Contact forces on a line: energy bounds for AABB and AAABB with masses 1 : 2

Particles on a continuous line, at zero total momentum, have H = Σpᵢ²/2mᵢ − Σgᵢⱼ δ(xᵢ − xⱼ), with ħ = 1, masses m_A = 1 and m_B = 2, and couplings g_AA = 2, g_AB = 2 and g_BB = −1. Like particles are bosons. Bound the bottom E of the spectrum of AABB and AAABB, and test its stability.

Bounds given as decimals are rounded outwards (lower ones down, upper ones up), and decimal values of ε down. Percentages come from the printed numbers.

Pairs. If the kinetic energy is shared out as Σaᵢⱼpᵢⱼ², with pᵢⱼ conjugate to xᵢ − xⱼ, each attractive pair contributes at least −g²/4a. With μ the reduced mass, the naive a = 1/[2μ(N − 1)], for N particles, drops the pairs' overall motion, and Hall and Post's a = (mᵢ + mⱼ)/(2μΣm) does not. Their optimized version also mixes spectators' momenta into each pᵢⱼ (particles are numbered alphabetically). Percentages are gaps to the best upper bound, relative to its size.
For AABB, the attractive pairs AA and AB get a = (1/3, 1/4) and E ≥ −3 + 4 × (−4) = −19 (131%), or a = (1/3, 3/8) and E ≥ −3 + 4 × (−8/3) = −41/3 (67%). With p₁₂ = (p₁ − p₂)/2 and p₁₃ = (p₁ − p₃)/2 − (7/134)p₂ + (2/67)p₄, the shares can be a = (0.45706, 0.44507), rounded down, and E ≥ −11.176 (36%).
For AAABB, the attractive pairs AA and AB get a = (1/4, 3/16) and E ≥ 3 × (−4) + 6 × (−16/3) = −44 (134%), or a = (2/7, 9/28) and E ≥ 3 × (−7/2) + 6 × (−28/9) = −175/6 (55%). With p₁₂ = (p₁ − p₂)/2 and p₁₄ = (p₁ − p₄)/2 − (1/14)(p₂ + p₃) − (1/98)p₅, the shares can be a = (0.3642, 0.3472), rounded down, and E ≥ −25.52 (36%).

Orderings. Cut space into the orderings of the particles, and split each contact's g into shares y and y′ for the two orderings that meet there. In one ordering, give the particles numbers u that step up by y from left to right. Completing the squares |∂ᵢΨ + 2mᵢuᵢΨ|², with Σmu shifted to 0, absorbs those shares and leaves the energy ε = −2[Σmu² − (Σmu)²/Σm], so E ≥ min ε. One choice is y = g/2. Another is Barta's, 2mᵢuᵢ = −∂ᵢ ln ψ for ψ = exp(−Σκᵢⱼ|xᵢ − xⱼ|) with κ = μg, and then ε is ψ's local energy. Mirror images are counted together.
For AABB, κ = 1 (AA), 4/3 (AB) and −1 (BB).
ordering | ε for y = g/2 | 2mu from ψ | its ε
AABB | −17/3 | −11/3, −5/3, 11/3, 5/3 | −73/6
ABAB | −44/3 | −11/3, 1, 1, 5/3 | −49/6
ABBA | −11/4 | −11/3, 1, −1, 11/3 | −251/18
BAAB | −19 | −5/3, −1, 1, 5/3 | −43/18
Halving is limited by BAAB, where u = (0, 1, 2, 3) and E ≥ −2[23 − 9²/6] = −19 (131%). Barta's choice is limited by ABBA, and gives E ≥ −251/18 (70%).
For AAABB, κ = 1 (AA), 4/3 (AB) and −1 (BB).
ordering | ε for y = g/2 | 2mu from ψ | its ε
AAABB | −15 | −14/3, −8/3, −2/3, 5, 3 | −139/6
AABAB | −188/7 | −14/3, −8/3, 7/3, 2, 3 | −361/18
AABBA | −8 | −14/3, −8/3, 7/3, 1/3, 14/3 | −481/18
ABAAB | −208/7 | −14/3, −1/3, 0, 2, 3 | −91/6
ABABA | −24 | −14/3, −1/3, 0, 1/3, 14/3 | −131/6
BAAAB | −36 | −3, −2, 0, 2, 3 | −17/2
Halving is limited by BAAAB, where u = (0, 1, 2, 3, 4) and E ≥ −2[46 − 14²/7] = −36 (91%). Barta's choice is limited by AABBA, and gives E ≥ −481/18 (42%).

Best shares. Maximizing min ε, with y + y′ ≥ g at each contact, is a convex problem, whose solution is rounded here. The last column compares its multipliers with the orderings' probabilities in the best one-term trial state, each rounded so that they add up to 1. For AABB:
ordering | y | ε | probability
AABB | 1, 1.38, −0.5 | −8.586 | 0.318 / 0.256
ABAB | 1.52, 0.62, 0.32 | −8.604 | 0.345 / 0.365
ABBA | 1.68, −0.5, 1.68 | −8.680 | 0.188 / 0.140
BAAB | 0.48, 1, 0.48 | −8.684 | 0.149 / 0.239
So E ≥ −8.684, and with six decimals in y, E ≥ −8.624 (5.1%, 0.06 s).
For AAABB:
ordering | y | ε | probability
AAABB | 1, 1, 1.32, −0.5 | −19.20 | 0.171 / 0.149
AABAB | 1, 1.45, 0.68, 0.15 | −19.20 | 0.201 / 0.198
AABBA | 1, 1.61, −0.5, 1.85 | −19.18 | 0.222 / 0.184
ABAAB | 1.62, 0.55, 1, 0.27 | −19.06 | 0.205 / 0.234
ABABA | 1.73, 0.39, 0.39, 1.73 | −19.20 | 0.119 / 0.109
BAAAB | 0.38, 1, 1, 0.38 | −19.24 | 0.082 / 0.126
So E ≥ −19.24, and with six decimals in y, E ≥ −19.17 (2.0%, 0.03 s).

Upper bounds. The state exp(−Σ c × gap between neighbours) is continuous if each rate c depends only on the two groups that the gap separates, and an ordering then has weight Π1/c, as does its mirror image.
For AABB, ψ has c = 11/3 (A|ABB), 5/3 (B|AAB), 16/3 (AA|BB) and 8/3 (AB|AB), and the weighted mean of its ε gives E ≤ −7.090. Rates (3.4, 2.6, 5, 3.5) give −8.042, and a sum of six such terms gives −8.208 (0.7 s).
For AAABB, ψ has c = 14/3 (A|AABB), 3 (B|AAAB), 22/3 (AA|ABB), 5 (AB|AAB) and 8 (BB|AAA), and the weighted mean of its ε gives E ≤ −17.57. Rates (4.4, 4.1, 7, 5.9, 7.8) give −18.60, and a sum of six such terms gives −18.80 (2.2 s).

Result. The same method bounds the fragments, whose energies are the break-up thresholds. For AABB, −8.624 ≤ E ≤ −8.208. The thresholds obey E(AAB) ≥ −4.889, E(ABB) ≥ −2.690, E(AB) + E(AB) ≥ −2.667 and E(BB) + E(AA) ≥ −1.000, so AABB is stable by at least 3.3. For AAABB, −19.17 ≤ E ≤ −18.80. The thresholds obey E(AAAB) ≥ −11.67, E(AABB) ≥ −8.63, E(AAB) + E(AB) ≥ −6.23 and E(AAA) + E(BB) ≥ −4.00, and the rest are no lower than the last, so AAABB is stable by at least 7.1.